Local energies of the spin-1 compass two-leg ladder

Each cell n ∈ ℤ has spins aₙ and bₙ of length 1 (ħ = 1), and

H = Σₙ [aˣₙaˣₙ₊₁ + bˣₙbˣₙ₊₁ + aᶻₙbᶻₙ].

Bound the ground-state energy per cell, e, by Barta's inequality with Jastrow functions.

Bounds are rounded outwards (lower ones down, upper ones and ⟨H⟩ up), but a fraction's decimal after ≈ is rounded to the nearest. Gaps come from the printed bounds.

Turning a₁, b₁, a₃, b₃, … by π about z leaves no positive off-diagonal element. The ground state is then nonnegative, so for any ψ > 0, e is an average of the local energy Hψ/ψ per cell over configurations, and at least its minimum. For spins of length s and z component m, put ψ = φ Π √binomial(2s, s + m). A step from m to m ± 1 then contributes s ∓ m in place of a square root. A pattern lists the sites in the order a₁, b₁, a₂, … and repeats. In patterns, +, 0 and − are m = 1, 0 and −1.

For φ = 1 the local energy is −1 on ++, −2 on +0, −3 on +−, −1.5 on +++0 and −2.5 on +0+−, and a search of all patterns finds nothing lower than −3.

For φ = Πₙ u^((aᶻₙ)² + (bᶻₙ)²), lowering aᶻₙ and lowering aᶻₙ₊₁ multiplies φ by u^(−2aᶻₙ − 2aᶻₙ₊₁ + 2); lowering aᶻₙ and raising aᶻₙ₊₁, by u^(−2aᶻₙ + 2aᶻₙ₊₁ + 2); lowering bᶻₙ and lowering bᶻₙ₊₁, by u^(−2bᶻₙ − 2bᶻₙ₊₁ + 2); lowering bᶻₙ and raising bᶻₙ₊₁, by u^(−2bᶻₙ + 2bᶻₙ₊₁ + 2) (with the values before the move).

pattern | local energy | at u = 9/8
++ | 1 − 2u⁻² | −0.5802
+0 | −u⁻² − u² | −2.0557
+− | −1 − 2u⁻² | −2.5802
00 | −2u² | −2.5313
+−00 | −2.5 | −2.5000

Each piece of the local energy depends on at most three consecutive spins, so a configuration is a path through overlapping words, and the lowest is a cycle. The table shows a few, including the lowest from a search of them all, the pattern +−, so e ≥ −209/81 ≈ −2.5802.

A matrix-product state of bond dimension 16 gives e ≤ −2.06474. Each row below optimizes one factor for every product of z components of its type and of even degree. Distances count places in the order above. The factors printed above were simplified, so a row of the same type can do better. A gap is the distance to −2.06474 as a fraction of |e| ≈ 2.06474.

products | factors | e ≥ | gap | some lowest patterns | ⟨H⟩ in ψ | time
one site | 2 | −2.562 | 24% | +−, 00, −+ | −1.969 | 0.01 s
pairs, distance ≤ 1 | 4 | −2.129 | 3.1% | +−, 00, −+ | −2.06409 | 0.01 s
pairs, distance ≤ 2 | 6 | −2.129 | 3.1% | ++, +−, 00 | −2.06409 | 0.03 s
pairs, distance ≤ 3 | 8 | −2.129 | 3.1% | ++, +−, 00 | −2.06409 | 0.2 s
degree ≤ 4, distance ≤ 1 | 6 | −2.105 | 1.9% | ++, +0, +− | −2.06394 | 0.01 s
degree ≤ 4, distance ≤ 2 | 16 | −2.095 | 1.5% | ++, +0, +− | −2.0636 | 0.1 s

So local energies and that state give −2.095 ≤ e ≤ −2.06474. The lower bound comes from the optimized factors of the row “degree ≤ 4, distance ≤ 2”, by a separate certificate that is not printed. For comparison, locally translation-invariant density matrices on five spins give e ≥ −2.06555 (0.3 s), a gap of 0.00081, which is 37 times narrower than the 0.03026 of local energies. Altogether, with those density matrices, −2.06555 ≤ e ≤ −2.06474.